A lower bound worked in full for H₃SiNH₂⁺ with Si–N at 3.7 Å, (3e, 3o)

The model geometry is Cs, with these bond lengths in Å: Si–N 1.85; N–H1 1.02; N–H2 1.02; Si–H3 1.47; Si–H4, Si–H5 1.48. Angles: H3–Si–N 105°, H4–Si–N 101°, H1–N–Si 125°, H2–N–Si 123°. Dihedrals: H4–Si–N–H1 122°, H3–Si–N–H1 0°, H2–N–Si–H3 180°. From there Si–N is set to 3.7 Å, the pieces moving rigidly. H is the Coulomb Hamiltonian of 3 electrons in the 3 natural orbitals of a ²A″ CASSCF/cc-pVDZ solution, with 11 inner orbitals (9 a′, 2 a″) kept full.

Orbitals (Cs labels; main atomic weights; outer means beyond the valence shells):
1 (a′): on N; N 2p 67%, N 2s 29%
2 (a″): N 2p
3 (a′): outer N p

With E_pq = Σ_σ a†_pσ a_qσ, and leaving out the constant energy of the nuclei and inner orbitals, H = Σ h_pq E_pq + ½ Σ (pq|rs)(E_pq E_rs − δ_qr E_ps). The integrals below, rounded to whole millihartrees (mEh), define this finite model, whose lower bounds say nothing about the continuum. Those not related to them by permutation symmetry are zero.
h₁₁ = −1931, h₂₂ = −1778, h₃₃ = −863, h₁₃ = 357
(11|11) = 694, (22|22) = 678, (33|33) = 548, (11|22) = 590, (11|33) = 595, (22|33) = 509
(12|12) = 59, (13|13) = 152, (23|23) = 19
(11|13) = −198, (12|23) = −15, (13|22) = −162, (13|33) = −163

Enclose its lowest doublet energy E by a trial state and a certificate short enough to check.

Energy bounds are rounded outwards (lower ones down, upper ones up), and floors on eigenvalues and the certificate's constant are rounded down. Gaps come from the printed energies.

The determinant Φ with occupations |210⟩ has E₀ = 2h₁₁ + h₂₂ + (11|11) + 2(11|22) − (12|12) = −3825. These orthogonal functions have its spin:
E₃₁²Φ/2, with coupling to Φ (13|13) = 152, lies −2h₁₁ + 2h₃₃ − (11|11) + (33|33) − 2(11|22) + 2(22|33) + (12|12) − (23|23) = 1868 above it
E₂₁E₃₂Φ, with squared norm 2 and coupling to Φ −h₁₃ − (11|13) + 2(12|23) − (13|22) = −27
On Φ and these, H − E₀ has the lower triangle [0; 152, 1868; −27, −17, 1841]. The coefficients 1, −0.08, 0.01 give E ≤ −3825 − 12.6935/1.0066 ≤ −3837.61. Full CI, which is numerically exact, gives E ≤ −3837.751, so the correlation energy E₀ − E is 12.751 mEh.

On 3 electrons, H is a sum over pairs of K = (h + h′)/2 + v, where h and h′ act on the pair's two electrons and v is their repulsion. A doublet has on average 1.5 singlet and 1.5 triplet pairs. Each costs at least K's lowest eigenvalue for its spin (the D condition). The normalized pair 11 has 2×(−1931)/2 + 694 = −1237.0, and 12 has (−1931 − 1778)/2 + 590 ± 59. Here are K's blocks, as rounded lower triangles, each with a floor on its eigenvalues that was proved by exact elimination.
Singlet 11, 13, 22, 33: [−1237.0; −27.6, −650.0; 59.0, −21.2, −1100.0; 152.0, 21.9, 19.0, −315.0] ≥ −1279.5
Singlet 12, 23: [−1205.5; 1.5, −792.5] ≥ −1205.6
Triplet 12, 23: [−1323.5; −31.5, −830.5] ≥ −1325.6
Triplet 13: −954.0
So E ≥ −1.5×1279.5 − 1.5×1325.6 ≥ −3907.7, a gap of 549% of the correlation energy.

Holes give the Q condition. The full shell has the Fock elements F₁₁ = −1931 + 694 + 2×590 − 59 + 2×595 − 152 = 922, F₂₂ = −1778 + 678 + 2×590 − 59 + 2×509 − 19 = 1020, F₃₃ = −863 + 548 + 2×595 − 152 + 2×509 − 19 = 1722 and F₁₃ = −313, and the energy tr(h + F) = −908. Its 3 holes have −F for h and the same repulsion, and form 1.5 singlet and 1.5 triplet pairs.
Singlet 11, 13, 22, 33: [−228.0; −58.7, −575.0; 59.0, −21.2, −342.0; 152.0, −9.2, 19.0, −1174.0] ≥ −1198.0
Singlet 12, 23: [−322.0; −20.5, −843.0] ≥ −843.9
Triplet 12, 23: [−440.0; −9.5, −881.0] ≥ −881.3
Triplet 13: −879.0
So E ≥ −908 − 1.5×1198.0 − 1.5×881.3 ≥ −4027.0, a gap of 1484%.

Subtracting squares first does better. Let γ_pq = ⟨E_pq⟩ and Γ_pq,rs = Σ_στ ⟨a†_pσ a†_qτ a_sτ a_rσ⟩ = Γ_qp,sr = Γ_rs,pq in a real state, so that ⟨H⟩ = Σ h_pq γ_pq + ½ Σ (pr|qs) Γ_pq,rs. ‖B‖² is ⟨B†B⟩ summed over any spin components, P†_pq = a†_p↑a†_q↓ + a†_q↑a†_p↓ (one term if p = q), and σ_pq = a†_p σ a_q with Pauli's matrices.
s₁ = ‖P†₁₂ − 0.04P†₂₃‖² = 2.0032 − γ₁₁ − 1.0016γ₂₂ − 0.0016γ₃₃ + 0.08γ₁₃ + Γ₁₂,₁₂ + Γ₁₂,₂₁ + 0.0016Γ₂₃,₂₃ + 0.0016Γ₂₃,₃₂ − 0.08Γ₁₂,₂₃ − 0.08Γ₁₂,₃₂
s₂ = ‖P†₂₂ + 0.61P†₁₁ + 0.05P†₃₃‖² = 1.3746 − 0.3721γ₁₁ − γ₂₂ − 0.0025γ₃₃ + 0.18605Γ₁₁,₁₁ + 0.5Γ₂₂,₂₂ + 0.00125Γ₃₃,₃₃ + 0.61Γ₁₁,₂₂ + 0.0305Γ₁₁,₃₃ + 0.05Γ₂₂,₃₃
s₃ = ‖P†₁₃ − 0.63P†₁₁ − 0.05P†₃₃‖² = 2.3994 − 1.3969γ₁₁ − 1.0025γ₃₃ + 1.36γ₁₃ + 0.19845Γ₁₁,₁₁ + Γ₁₃,₁₃ + Γ₁₃,₃₁ + 0.00125Γ₃₃,₃₃ − 1.26Γ₁₁,₁₃ + 0.0315Γ₁₁,₃₃ − 0.1Γ₁₃,₃₃
s₄ = ‖σ₁₃ − 0.08σ₃₁ + 0.02σ₂₂‖² = 0.0192γ₁₁ + 0.0012γ₂₂ + 3γ₃₃ − 2.0128Γ₁₃,₁₃ − 1.0064Γ₁₃,₃₁ − 0.0012Γ₂₂,₂₂ + 0.48Γ₁₁,₃₃ − 0.0736Γ₁₂,₂₃ − 0.0368Γ₁₂,₃₂
s₅ = ‖P†₁₁ + 0.63P†₁₃ + 0.08P†₃₃‖² = 1.8002 − 1.3969γ₁₁ − 0.4033γ₃₃ − 1.3608γ₁₃ + 0.5Γ₁₁,₁₁ + 0.3969Γ₁₃,₁₃ + 0.3969Γ₁₃,₃₁ + 0.0032Γ₃₃,₃₃ + 1.26Γ₁₁,₁₃ + 0.08Γ₁₁,₃₃ + 0.1008Γ₁₃,₃₃
s₆ = ‖P†₁₁ − 0.61P†₂₂ + 0.08P†₃₃‖² = 1.3785 − γ₁₁ − 0.3721γ₂₂ − 0.0064γ₃₃ + 0.5Γ₁₁,₁₁ + 0.18605Γ₂₂,₂₂ + 0.0032Γ₃₃,₃₃ − 0.61Γ₁₁,₂₂ + 0.08Γ₁₁,₃₃ − 0.0488Γ₂₂,₃₃

In ⟨H⟩ − 59.7s₁ − 124.3s₂ − 123s₃ − 251.8s₄ − 48s₅ − 31s₆, these coefficients change:
constant: −2.0032×59.7 − 1.3746×124.3 − 2.3994×123 − 1.8002×48 − 1.3785×31 ≥ −714.73
γ₁₁: −1931 + 59.7 + 0.3721×124.3 + 1.3969×123 − 0.0192×251.8 + 1.3969×48 + 31 ≈ −1560.01
γ₂₂: −1778 + 1.0016×59.7 + 124.3 − 0.0012×251.8 + 0.3721×31 ≈ −1582.67
γ₃₃: −863 + 0.0016×59.7 + 0.0025×124.3 + 1.0025×123 − 3×251.8 + 0.4033×48 + 0.0064×31 ≈ −1475.13
γ₁₃: 714 − 0.08×59.7 − 1.36×123 + 1.3608×48 ≈ 607.26
Γ₁₁,₁₁: 347 − 0.18605×124.3 − 0.19845×123 − 0.5×48 − 0.5×31 ≈ 259.96
Γ₁₂,₁₂: 590 − 59.7 = 530.3
Γ₁₂,₂₁: 59 − 59.7 = −0.7
Γ₁₃,₁₃: 595 − 123 + 2.0128×251.8 − 0.3969×48 ≈ 959.77
Γ₁₃,₃₁: 152 − 123 + 1.0064×251.8 − 0.3969×48 ≈ 263.36
Γ₂₂,₂₂: 339 − 0.5×124.3 + 0.0012×251.8 − 0.18605×31 ≈ 271.38
Γ₂₃,₂₃: 509 − 0.0016×59.7 ≈ 508.9
Γ₂₃,₃₂: 19 − 0.0016×59.7 ≈ 18.9
Γ₃₃,₃₃: 274 − 0.00125×124.3 − 0.00125×123 − 0.0032×48 − 0.0032×31 ≈ 273.44
Γ₁₁,₁₃: −396 + 1.26×123 − 1.26×48 = −301.5
Γ₁₁,₂₂: 59 − 0.61×124.3 + 0.61×31 ≈ 2.09
Γ₁₁,₃₃: 152 − 0.0305×124.3 − 0.0315×123 − 0.48×251.8 − 0.08×48 − 0.08×31 ≈ 17.15
Γ₁₂,₂₃: −30 + 0.08×59.7 + 0.0736×251.8 ≈ −6.69
Γ₁₂,₃₂: −324 + 0.08×59.7 + 0.0368×251.8 ≈ −309.96
Γ₁₃,₃₃: −326 + 0.1×123 − 0.1008×48 ≈ −318.54
Γ₂₂,₃₃: 19 − 0.05×124.3 + 0.0488×31 ≈ 14.3
Sharing each, unrounded, among its equal moments gives new integrals, and a new K.
Singlet 11, 13, 22, 33: [−1040.08; 1.51, −294.44; 2.09, −21.21, −1039.90; 17.15, −10.54, 14.30, −928.25] ≥ −1042.67
Singlet 12, 23: [−1041.74; −6.51, −1001.09] ≥ −1042.76
Triplet 12, 23: [−1040.34; −0.18, −1038.90] ≥ −1040.37
Triplet 13: at least −821.16
So E ≥ −714.73 − 1.5×1042.76 − 1.5×1040.37 ≥ −3839.43, a gap of 13%, and with the short trial state −3839.43 ≤ E ≤ −3837.61.

What each square buys, with the weights optimized afresh each time:
square | E ≥ with those up to it | E ≥ with all but it
s₁ | −3871.4 | −3872.3
s₂ | −3855.3 | −3866.8
s₃ | −3850.1 | −3851.6
s₄ | −3840.3 | −3845.3
s₅ | −3839.8 | −3839.9
s₆ | −3839.3 | −3839.8

A semidefinite program over all squares of aa, a†a† and a†a (DQG) certifies −3838.133 (a gap of 3.0%, in 0.01 s). Adding T1 and T2′, the sums of two squares of cubic operators whose three-electron terms cancel, gives −3837.752 (exact but for rounding).